Freezing one spin at a time: a lower bound for the dication of stilbene in the Hubbard model

The neutral parent is C₁₄H₁₂, with the SMILES C(=Cc1ccccc1)c1ccccc1. Its 14 carbons, numbered in that order, have one π orbital each, and the 15 bonds are 1–2–…–8, 9–10–11–12–13–14, 1–9, 3–8 and 9–14. The Hamiltonian is H = −t Σ hᵢⱼ + U Σ nᵢ↑nᵢ↓, where hᵢⱼ = Σσ (c†ᵢσ cⱼσ + h.c.) hops along a bond. Here t = 1 and U = 2, so energies are in units of t.

We bound E₀, the lowest energy of this finite lattice model with 12 π electrons, from below using only 14×14 matrices.

Bounds are rounded outwards (lower ones down, upper ones up), unless marked “about”. Gaps and percentages come from the printed numbers.

The Hückel levels are ±2.211, ±2.064, ±1.505, ±1.155, ±1 (twice) and ±0.504, so 12 free electrons close a shell below a gap of 0.496. Minimizing the one-body part and the interaction separately gives about −17.87. From above, the best determinant found gives −12.660 and a matrix-product state of bond dimension 200 gives E₀ ≤ −13.521, a correlation energy of 0.861.

Every multiplet has a state with six electrons of each spin. Write H = H↑ + H↓, where H↑ has the up spins' one-body terms and half of the interaction. The down electrons don't move in H↑ (a Falicov–Kimball model), so its minimum is found by freezing them on six atoms, raising those by 1, and filling the lowest six levels. H↓ has the same minimum. There are 3,003 patterns, in 574 symmetry classes, and all were bounded in interval arithmetic in 0.07 s. These are the lowest eight and the highest two. A bond is cut if just one of its ends holds a frozen electron.

frozen on | equivalent patterns | bonds cut | moving electrons there | energy ≥
{1, 2, 4, 8, 10, 14} | 1 | 10 | 1.41 | −7.1043
{1, 2, 4, 6, 8, 10} | 4 | 10 | 1.43 | −7.1014
{1, 2, 4, 8, 10, 12} | 4 | 10 | 1.43 | −7.1004
{1, 2, 4, 6, 10, 12} | 4 | 10 | 1.46 | −7.0965
{1, 2, 4, 6, 8, 12} | 2 | 10 | 1.45 | −7.0929
{1, 2, 4, 6, 8, 11} | 4 | 10 | 1.46 | −7.0480
{1, 2, 4, 8, 10, 13} | 4 | 10 | 1.51 | −7.0251
{1, 4, 6, 8, 10, 14} | 2 | 12 | 1.48 | −7.0239
{4, 5, 6, 10, 11, 12} | 4 | 4 | 2.17 | −6.5474
{3, 4, 5, 6, 7, 8} | 2 | 1 | not unique | −6.5143

With {1, 2, 4, 8, 10, 14} frozen, the filled levels are −1.846, −1.791, −1.231, −1 and −0.618 (twice), and the next is 0.272. Before rounding, the filled levels add up to the table's first energy, so E₀ ≥ 2×(−7.1043) = −14.2086. That closes 84% of the distance from −17.87 to the upper bound and leaves 80% of the correlation energy.

Nothing yet makes the frozen and the moving electrons share one density, as the two spins do at Sᶻ = 0 in any multiplet. Adding Σ wᵢ(nᵢ↑ − nᵢ↓) to H↑ and subtracting it from H↓ leaves H unchanged, and keeps the halves mirror images. A moving electron now pays wᵢ and a frozen one −wᵢ. The table gives mean densities per spin and atom for the pattern above, each rounded on its own, and tuned values of w, with w₁ = 0.

equivalent atoms | frozen | moving | trial state | w
1, 2 | 1 | 0.17 | 0.36 | 0
3, 9 | 0 | 0.60 | 0.43 | 0.1
4, 8, 10, 14 | 1 | 0.27 | 0.43 | 0.07
5, 7, 11, 13 | 0 | 0.62 | 0.47 | 0.09
6, 12 | 0 | 0.45 | 0.41 | 0.04

lowest patterns now | bonds cut | filled levels' sum ≥ | Σw over the pattern | energy ≥
{4, 8, 9, 10, 12, 13} | 9 | −6.4922 | 0.44 | −6.9322
{1, 2, 4, 8, 10, 14} | 10 | −6.6519 | 0.28 | −6.9319
{4, 5, 7, 8, 11, 13} | 8 | −6.4316 | 0.5 | −6.9316
{1, 3, 4, 6, 7, 10} | 9 | −6.5591 | 0.37 | −6.9291
{4, 5, 7, 8, 9, 11} | 9 | −6.4185 | 0.51 | −6.9285
{1, 3, 4, 6, 8, 10} | 9 | −6.5775 | 0.35 | −6.9275

So E₀ ≥ 2×(−6.9322) = −13.8644, and the gap shrinks by 50%, to 40% of the correlation energy. For other U and electron numbers N the same steps give:

U | N | a lowest pattern at w = 0 | bonds cut | E₀ ≥ | with tuned w | E₀ ≤ (determinant)
−4 | 12 | {3, 5, 7, 9, 11, 13} | 14 | −33.513 | −33.102 | −30.603
0.5 | 12 | {1, 2, 4, 6, 10, 12} | 10 | −16.795 | −16.658 | −16.561
4 | 12 | {1, 2, 4, 8, 10, 14} | 10 | −11.972 | −11.611 | −8.569
8 | 12 | {1, 2, 4, 8, 10, 14} | 10 | −9.614 | −9.286 | −5.760
16 | 12 | {5, 6, 7, 11, 12, 13} | 4 | −8.064 | −7.848 | −4.551
2 | 10 | {1, 2, 4, 5, 8} | 6 | −14.069 | −13.773 | −12.555
2 | 14 | {2, 4, 6, 8, 9, 11, 13} | 15 | −13.362 | −13.362 | −11.877